Order of two Bloch levels at Γ in a square lattice with plane group p4gm

A particle in the infinite continuum has H = −∇² + V, with

V = 2 C₁ + 2.5 C₂ − C₃
C₁ = cos 2x + cos 2y
C₂ = sin 2x sin y − sin x sin 2y
C₃ = sin 3x sin 2y − sin 2x sin 3y

Lengths are in units of a/2π and energies of (2πħ/a)²/2m, for a square of side a. Reciprocal vectors G = (h, j) have integer entries, and |G|² = h² + j².

At Bloch vector k = (0, 0), sector A is even under (x, y) → (−x + π, y + π), and odd under (x + π, −y + π). Sector B is odd under (−x + π, y + π) and (−y + π, −x + π). Bound their lowest levels, E_A and E_B, and Δ = E_B − E_A.

Bounds are rounded outwards (lower ones down, upper ones up). Percentages, and bounds on Δ for this V, come from the printed numbers.

Term by term V ≥ −(2×2 + 2.5×2 + 1×2) = −11, and subdividing the cell proves V ≥ v = −5.76.

Sector A has symmetrized waves of kinetic energy 1, 2, 4, …, of which 17 are needed.

function | kinetic energy t | mean square
f₁ = sin x | 1 | 1/2
f₂ = cos x sin y | 2 | 1/4
f₃ = sin 2y | 4 | 1/2
f₄ = sin 2x cos y | 5 | 1/4
f₅ = sin x cos 2y | 5 | 1/4
f₆ = cos 2x sin 2y | 8 | 1/4
f₇ = sin 3x | 9 | 1/2
f₈ = cos 3x sin y | 10 | 1/4
f₉ = cos x sin 3y | 10 | 1/4
f₁₀ = sin 3x cos 2y | 13 | 1/4
f₁₁ = sin 2x cos 3y | 13 | 1/4
f₁₂ = sin 4x cos y | 17 | 1/4
f₁₃ = sin x cos 4y | 17 | 1/4
f₁₄ = cos 3x sin 3y | 18 | 1/4
f₁₅ = cos 4x sin 2y | 20 | 1/4
f₁₆ = sin 4x cos 3y | 25 | 1/4
f₁₇ = sin 3x cos 4y | 25 | 1/4

C₁f₁ = −(1/2) f₁ + f₅ + (1/2) f₇
C₂f₁ = (1/2) f₂ − (1/2) f₃ + (1/2) f₆ − (1/2) f₈
C₃f₁ = (1/2) f₆ − (1/2) f₉ + (1/2) f₁₄ − (1/2) f₁₅
Vf₁ = −f₁ + 1.25 f₂ − 1.25 f₃ + 2 f₅ + 0.75 f₆ + f₇ − 1.25 f₈ + 0.5 f₉ − 0.5 f₁₄ + 0.5 f₁₅
C₁f₂ = (1/2) f₈ + (1/2) f₉
C₂f₂ = (1/4) f₁ − (1/4) f₄ − (1/4) f₅ + (1/4) f₇ − (1/4) f₁₀ + (1/4) f₁₁
C₃f₂ = (1/4) f₄ − (1/4) f₅ − (1/4) f₁₀ − (1/4) f₁₁ + (1/4) f₁₂ + (1/4) f₁₃ − (1/4) f₁₆ + (1/4) f₁₇
Vf₂ = 0.625 f₁ − 0.875 f₄ − 0.375 f₅ + 0.625 f₇ + f₈ + f₉ − 0.375 f₁₀ + 0.875 f₁₁ − 0.25 f₁₂ − 0.25 f₁₃ + 0.25 f₁₆ − 0.25 f₁₇

So f₁ has energy θ = 1 − 1 = 0, and squared couplings (after normalization) w₂ = 1.25²/2 = 0.78125, w₃ = 1.25² = 1.5625, w₅ = 2²/2 = 2, w₆ = 0.75²/2 = 0.28125, w₇ = 1² = 1, w₈ = 1.25²/2 = 0.78125, w₉ = 0.5²/2 = 0.125, w₁₄ = 0.5²/2 = 0.125 and w₁₅ = 0.5²/2 = 0.125. Orthogonal to f₁ and f₂, H ≥ t + v ≥ 4 − 5.76 = −1.76. So E = −2.92 is a lower bound if the Schur complement of H − E on f₁ and f₂ is nonnegative. Each other function lowers that by at most the product of its couplings over t + v − E, which leaves 1/2 × [[a, b], [b, c]], with
a = 2.92 − 1.5625/1.16 − 2/2.16 − 0.28125/5.16 − 1/6.16 − 0.90625/7.16 − 0.125/15.16 − 0.125/17.16 ≥ 0.288
c = 2.46 − 0.453125/2.16 − 0.390625/6.16 − 1/7.16 − 0.453125/10.16 − 0.0625/14.16 − 0.0625/22.16 ≥ 1.995
|b| = |0.625 + 0.375/2.16 − 0.625/6.16 + 0.375/7.16| ≤ 0.75
As a > 0 and ac ≥ b², E_A ≥ −2.92. From above, f₁ + u f₂ has energy (1.25 u + u²)/(1 + 0.5 u²), and u = −0.54 gives E_A ≤ −0.33.

Sector B starts at t = 1, 5, 9, …, of which nine are needed.

function | t | mean square
g₁ = cos x + cos y | 1 | 1
g₂ = cos 2x cos y + cos x cos 2y | 5 | 1/2
g₃ = cos 3x + cos 3y | 9 | 1
g₄ = sin 3x sin y − sin x sin 3y | 10 | 1/2
g₅ = cos 3x cos 2y + cos 2x cos 3y | 13 | 1/2
g₆ = cos 4x cos y + cos x cos 4y | 17 | 1/2
g₇ = sin 4x sin 2y − sin 2x sin 4y | 20 | 1/2
g₈ = sin 5x sin y − sin x sin 5y | 26 | 1/2
g₉ = sin 5x sin 3y − sin 3x sin 5y | 34 | 1/2

C₁g₁ = (1/2) g₁ + g₂ + (1/2) g₃
C₂g₁ = (1/2) g₄
C₃g₁ = (1/2) g₄ + (1/2) g₇
Vg₁ = g₁ + 2 g₂ + g₃ + 0.75 g₄ − 0.5 g₇
C₁g₂ = (1/2) g₁ + (1/2) g₂ + (1/2) g₅ + (1/2) g₆
C₂g₂ = −(1/2) g₄ + (1/4) g₇
C₃g₂ = −(1/4) g₄ − (1/4) g₇ + (1/4) g₈ + (1/4) g₉
Vg₂ = g₁ + g₂ − g₄ + g₅ + g₆ + 0.875 g₇ − 0.25 g₈ − 0.25 g₉

Here θ = 1 + 1 = 2, and w₂ = 2²/2 = 2, w₃ = 1² = 1, w₄ = 0.75²/2 = 0.28125 and w₇ = 0.5²/2 = 0.125. Keeping g₁ and g₂, with E = 0.9 below 9 − 5.76:
a = 1.1 − 1/2.34 − 0.28125/3.34 − 0.125/13.34 ≥ 0.579
c = 2.55 − 0.5/3.34 − 0.5/6.34 − 0.5/10.34 − 0.3828125/13.34 − 0.03125/19.34 − 0.03125/27.34 ≥ 2.241
|b| = |1 + 0.375/3.34 + 0.21875/13.34| ≤ 1.129
As a > 0 and ac ≥ b², E_B ≥ 0.9. From above, g₁ + u g₂ has energy (2 + 2 u + 3 u²)/(1 + 0.5 u²), and u = −0.45 gives E_B ≤ 1.56.

So far 1.23 ≤ Δ ≤ 4.48, which already puts A lower. Now let P project on a sector's n functions of least kinetic energy, listed above or not. Ritz's upper bound ignores the rest. Schur's lower bound keeps the couplings to them, but lowers V to −5.76 among them. Aronszajn's lowers W = V + 5.76 ≥ 0 to WP(PWP)⁻¹PW, and also bounds the second level, which Temple's inequality needs.

sector | n | Ritz (upper) | Schur | Aronszajn | Temple | (upper − best lower)/splitting | time
A | 1 | 0.00 | −4.08 | −3.81 | no bound | 142% | 3 ms
A | 3 | −0.63 | −2.47 | −2.05 | no bound | 53% | 3 ms
A | 7 | −1.18 | −1.53 | −1.47 | −2.03 | 11% | 3 ms
A | 17 | −1.3799 | −1.3843 | −1.3840 | −1.4121 | 0.15% | 3 ms
A | 40 | −1.383499 | −1.383515 | −1.383515 | −1.383752 | 0.00060% | 5 ms
B | 1 | 2.00 | −1.40 | −1.13 | no bound | 116% | 2 ms
B | 3 | 1.44 | 1.16 | 1.19 | 1.04 | 9.3% | 2 ms
B | 7 | 1.3067 | 1.3035 | 1.3036 | 1.2928 | 0.12% | 2 ms
B | 16 | 1.3041274 | 1.3041178 | 1.3041180 | 1.3040269 | 0.00035% | 3 ms

Hence 2.6876170 ≤ Δ ≤ 2.6876424, and A is lower. Among all the levels at this k (uncertified), E_A is shared by bands 2 and 3 and E_B is band 5.

First-order perturbation theory gives Δ = 2. Second order gives 0 − 0.78125/1 − 1.5625/3 − 2/4 − 0.28125/7 − 1/8 − 0.90625/9 − 0.125/17 − 0.125/19 ≈ −2.082 for A, which is provably too low, by about 26% of |Δ|. For B it gives 2 − 2/4 − 1/8 − 0.28125/9 − 0.125/19 ≈ 1.337, which is provably too high, by about 1.2% of |Δ|.

With λV in place of V, the two unrounded second-order sums predict Δ ≈ 2 λ + 1.419 λ².

λ | predicted | certified Δ
−1 | −0.581 | [−0.568, −0.567]
0.25 | 0.589 | [0.574, 0.575]
0.5 | 1.35 | [1.24, 1.25]
1 | 3.42 | [2.68, 2.69]
2 | 9.68 | [5.32, 5.33]
4 | 30.7 | [9.07, 9.08]